The mean repulsion in the lowest S level of three bosons on a centre of charge 6, from bounds on energies

Three identical spinless bosons of unit mass and charge −1 move around a fixed charge Z = 6. In the continuum and in atomic units, H = Σᵢ(pᵢ²/2 − 6/rᵢ) + Σᵢ<ⱼ 1/rᵢⱼ. The sector S has L = 0 and even parity, with multiplets at E₁ ≤ E₂ ≤ …. Enclose the mean of A = Σᵢ<ⱼ 1/rᵢⱼ in the exact state at E₁.

Bounds are rounded outwards (lower ones down, upper ones up), with the last percentage rounded down. Widths and that percentage come from the printed numbers.

Let E(s) be the lowest S level of H + sA. Using the exact state as a trial function for it gives E(s) ≤ E₁ + s⟨A⟩. So an upper bound on E₁ and a lower bound on E(s) confine ⟨A⟩, from below if s > 0 and from above if s < 0. With 300 Gaussians exp(−Σ aᵢⱼ rᵢ·rⱼ), projected on S, E₁ ≤ −43.5516127. That state has ⟨A⟩ = 9.6506, which isn't a bound. A separate calculation gives E₁ ≥ −43.552 and E₂ ≥ −34.561.

The free step is s = −1, where the sector begins with 1s³ at −54. It gives ⟨A⟩ ≤ 10.449. For comparison, unscreened orbitals (1s³) have, in Slater integrals, 3F⁰(1s,1s) = (15/8)Z ≈ 1.8750Z = 11.250.

Smaller steps need Temple's inequality, and so a lower bound ρ on the second level of H + sA. For s > 0, A ≥ 0 lets ρ stay at −34.561. For s < 0, H + sA = (1 − |s|)H + |s|(H − A), so ρ = −34.561(1 − |s|) − 54|s| will do. We reoptimize the Gaussians for each s, and use the form of the inequality that weights the residual by inverse kinetic energy, in ball arithmetic. The sixth column is the width of E(s)'s enclosure divided by the size of s.
s | ρ | E(s) ≤ | E(s) ≥ | ⟨A⟩ | width per step | seconds
−0.3 | −40.393 | −46.5183791 | −46.5183932 | ≤ 9.890 | 4.7×10⁻⁵ | 13
−0.1 | −36.505 | −44.5246194 | −44.5246314 | ≤ 9.7302 | 1.2×10⁻⁴ | 13
−0.03 | −35.145 | −43.8418449 | −43.8418581 | ≤ 9.6749 | 4.4×10⁻⁴ | 12
−0.01 | −34.756 | −43.6481980 | −43.6482084 | ≤ 9.65957 | 0.0010 | 13
0.01 | −34.561 | −43.4551866 | −43.4551995 | ≥ 9.64132 | 0.0013 | 13
0.03 | −34.561 | −43.2628111 | −43.2628244 | ≥ 9.6262 | 4.4×10⁻⁴ | 13
0.1 | −34.561 | −42.5945032 | −42.5945155 | ≥ 9.5709 | 1.2×10⁻⁴ | 13
0.3 | −34.561 | −40.7279377 | −40.7279566 | ≥ 9.412 | 6.3×10⁻⁵ | 13

The best steps are 0.01 and −0.01, so 9.64132 ≤ ⟨A⟩ ≤ 9.65957, a width of 0.19% of 9.6506. At s = 0 the same inequality gives E₁ ≥ −43.5516256, a width of only 1.3×10⁻⁵. The upper bounds at s = 0 and ±0.3 bend as −0.79s², so a step costs about 0.79|s| + 1.3×10⁻⁵/|s|. That is least at |s| = 0.0041, where the two sides add up to 0.013, against the actual 0.018.

With −43.5516256 ≤ E₁ ≤ −43.5516127, the virial theorem 2E₁ = ⟨A⟩ − 6⟨Σ1/rᵢ⟩ puts ⟨Σ1/rᵢ⟩ in [16.1240, 16.1272], against 18.00 without repulsion. By Jensen's inequality the mean distance between two bosons is at least 3/9.65957 ≥ 0.310, and the trial state's is 0.425. The unscreened 11.250 is at least 16% too high.